Closed walks for free fermions on an infinite decorated chain of five sites per cell

Each site has one fermion mode, and the number of particles is free. H is the sum of h over all shifts of the site numbers by multiples of 5. Enclose the ground-state energy per cell, e₀, for
  (a) h = (c₁†c₄ − c₂†c₄ − 2c₃†c₄ − c₃†c₅ − 2c₃†c₇ + h.c.)
  (b) h = (−2c₁†c₄ − 2c₂†c₄ − c₃†c₄ − 2c₃†c₅ − c₃†c₇ + h.c.)
  (c) h = (c₁†c₄ − c₂†c₄ − c₃†c₄ + c₃†c₅ + c₃†c₇ + h.c.)

Bounds, including intermediate ones, are rounded outwards (lower ones down, upper ones up). Percentages come from the rounded numbers as printed.

(a) Let T be the one-particle matrix, with traces per cell. Filling its negative levels gives e₀ = (tr T − S)/2, with S = tr |T|. S is bounded through the traces of powers of T, which are sums over closed walks. Here tr T = 0. Applied to each site's unit vector, T, T² and T³ give the nonzero amplitudes (with × marking repeats)
  site 1: {1}, {−2, −1, 1}, {2 ×2, 4, 6}
  site 2: {−2, −1}, {−1, 2 ×2, 4, 5}, {−20, −10, −4 ×2, −2, 4}
  site 3: {−2 ×2, −1}, {−2, 2 ×2, 9}, {−22, −20, −9, −4 ×2, 2}
  site 4: {−2, −1, 1}, {2 ×2, 4, 6}, {−22, −10, −4 ×2, −2, 6}
  site 5: {−1}, {1, 2 ×2}, {−9, −2 ×2, 2}
Their squared norms add up to tr T² = 1 + 5 + 9 + 6 + 1 = 22, tr T⁴ = 6 + 50 + 93 + 60 + 9 = 218 and tr T⁶ = 60 + 552 + 1001 + 656 + 93 = 2362. By Hölder's inequality, √((tr T²)³/tr T⁴) ≤ S ≤ √(n tr T²) for n sites. That is √(22³/218) ≤ S ≤ √(5·22), or 6.9888 ≤ S ≤ 10.4881.

By the rows' sums of absolute values, every level has a size x between 0 and 5. Sum over the levels a polynomial that is nonnegative there, and whose only odd power is x:
  (x − 2)²(5 − x)(x + 9) = −x⁴ + 57x² − 196x + 180, so S ≤ (−218 + 57·22 + 180·5)/196 = 484/49 ≤ 9.8776
  (2x² − 8x + 5)²(2x² + 16x + 37) = 8x⁶ − 196x⁴ + 1878x² − 2560x + 925, so S ≤ (8·2362 − 196·218 + 1878·22 + 925·5)/2560 ≤ 8.6364
  x(x − 3)²(5 − x)(11x² + 121x + 384) = −11x⁶ + 518x⁴ − 9531x² + 17280x, so S ≥ (11·2362 − 518·218 + 9531·22)/17280 = 6137/864 ≥ 7.1030
Finally, e₀ = −S/2.

Hence −4.3182 ≤ e₀ ≤ −3.5515, a gap of 22% of the upper bound's depth below the spectrum's mean (at 0). A grid of wavevectors gives −4.012 (uncertified).

(b) Here tr T = 0. Applied to each site's unit vector, T, T² and T³ give the nonzero amplitudes
  site 1: {−2}, {2, 4 ×2}, {−18, −4 ×2, −2}
  site 2: {−2, −1}, {1, 2 ×2, 4, 5}, {−20, −10, −4, −2 ×3}
  site 3: {−2, −1 ×2}, {2 ×3, 6}, {−14, −12, −10, −4, −2 ×2}
  site 4: {−2 ×2, −1}, {1, 2 ×2, 9}, {−20, −18, −14, −4, −2 ×2}
  site 5: {−2}, {2 ×2, 4}, {−12, −4 ×3}
So tr T² = 4 + 5 + 6 + 9 + 4 = 28, tr T⁴ = 36 + 50 + 48 + 90 + 24 = 248 and tr T⁶ = 360 + 528 + 464 + 944 + 192 = 2488. By Hölder's inequality, √(28³/248) ≤ S ≤ √(5·28), or 9.4083 ≤ S ≤ 11.8322.

Now x ≤ 5:
  (x − 2)²(5 − x)(x + 9) = −x⁴ + 57x² − 196x + 180, so S ≤ (−248 + 57·28 + 180·5)/196 = 562/49 ≤ 11.4694
  (x² − 5x + 5)²(x² + 10x + 30) = x⁶ − 35x⁴ + 575x² − 1250x + 750, so S ≤ (2488 − 35·248 + 575·28 + 750·5)/1250 = 10.9264
  x(x − 3)²(5 − x)(11x² + 121x + 384) = −11x⁶ + 518x⁴ − 9531x² + 17280x, so S ≥ (11·2488 − 518·248 + 9531·28)/17280 ≥ 9.5932
Finally, e₀ = −S/2.

Hence −5.4632 ≤ e₀ ≤ −4.7966, a gap of 14% of the upper bound's depth below the spectrum's mean (at 0). A grid of wavevectors gives −5.100.

(c) Here tr T = 0. Applied to each site's unit vector, T, T² and T³ give the nonzero amplitudes
  site 1: {1}, {−1 ×2, 1}, {−1 ×3, 3}
  site 2: {−1, 1}, {−1 ×2, 1 ×2, 2}, {−4, −1, 1 ×3, 4}
  site 3: {−1, 1 ×2}, {−1 ×2, 1, 3}, {−5, −1, 1 ×2, 3, 4}
  site 4: {−1 ×2, 1}, {−1 ×3, 3}, {−5, −4, −1, 1 ×2, 3}
  site 5: {1}, {−1, 1 ×2}, {−1 ×2, 1, 3}
So tr T² = 1 + 2 + 3 + 3 + 1 = 10, tr T⁴ = 3 + 8 + 12 + 12 + 3 = 38 and tr T⁶ = 12 + 36 + 53 + 53 + 12 = 166. By Hölder's inequality, √(10³/38) ≤ S ≤ √(5·10), or 5.1298 ≤ S ≤ 7.0711.

Now x ≤ 3:
  (x − 1)²(3 − x)(x + 5) = −x⁴ + 18x² − 32x + 15, so S ≤ (−38 + 18·10 + 15·5)/32 = 217/32 ≤ 6.7813
  (x² − 3x + 2)²(x² + 6x + 11) = x⁶ − 12x⁴ + 75x² − 108x + 44, so S ≤ (166 − 12·38 + 75·10 + 44·5)/108 = 170/27 ≤ 6.2963
  x(x − 2)²(3 − x)(7x² + 49x + 100) = −7x⁶ + 131x⁴ − 1012x² + 1200x, so S ≥ (7·166 − 131·38 + 1012·10)/1200 = 394/75 ≥ 5.2533
Finally, e₀ = −S/2.

Hence −3.1482 ≤ e₀ ≤ −2.6266, a gap of 20% of the upper bound's depth below the spectrum's mean (at 0). A grid of wavevectors gives −2.915.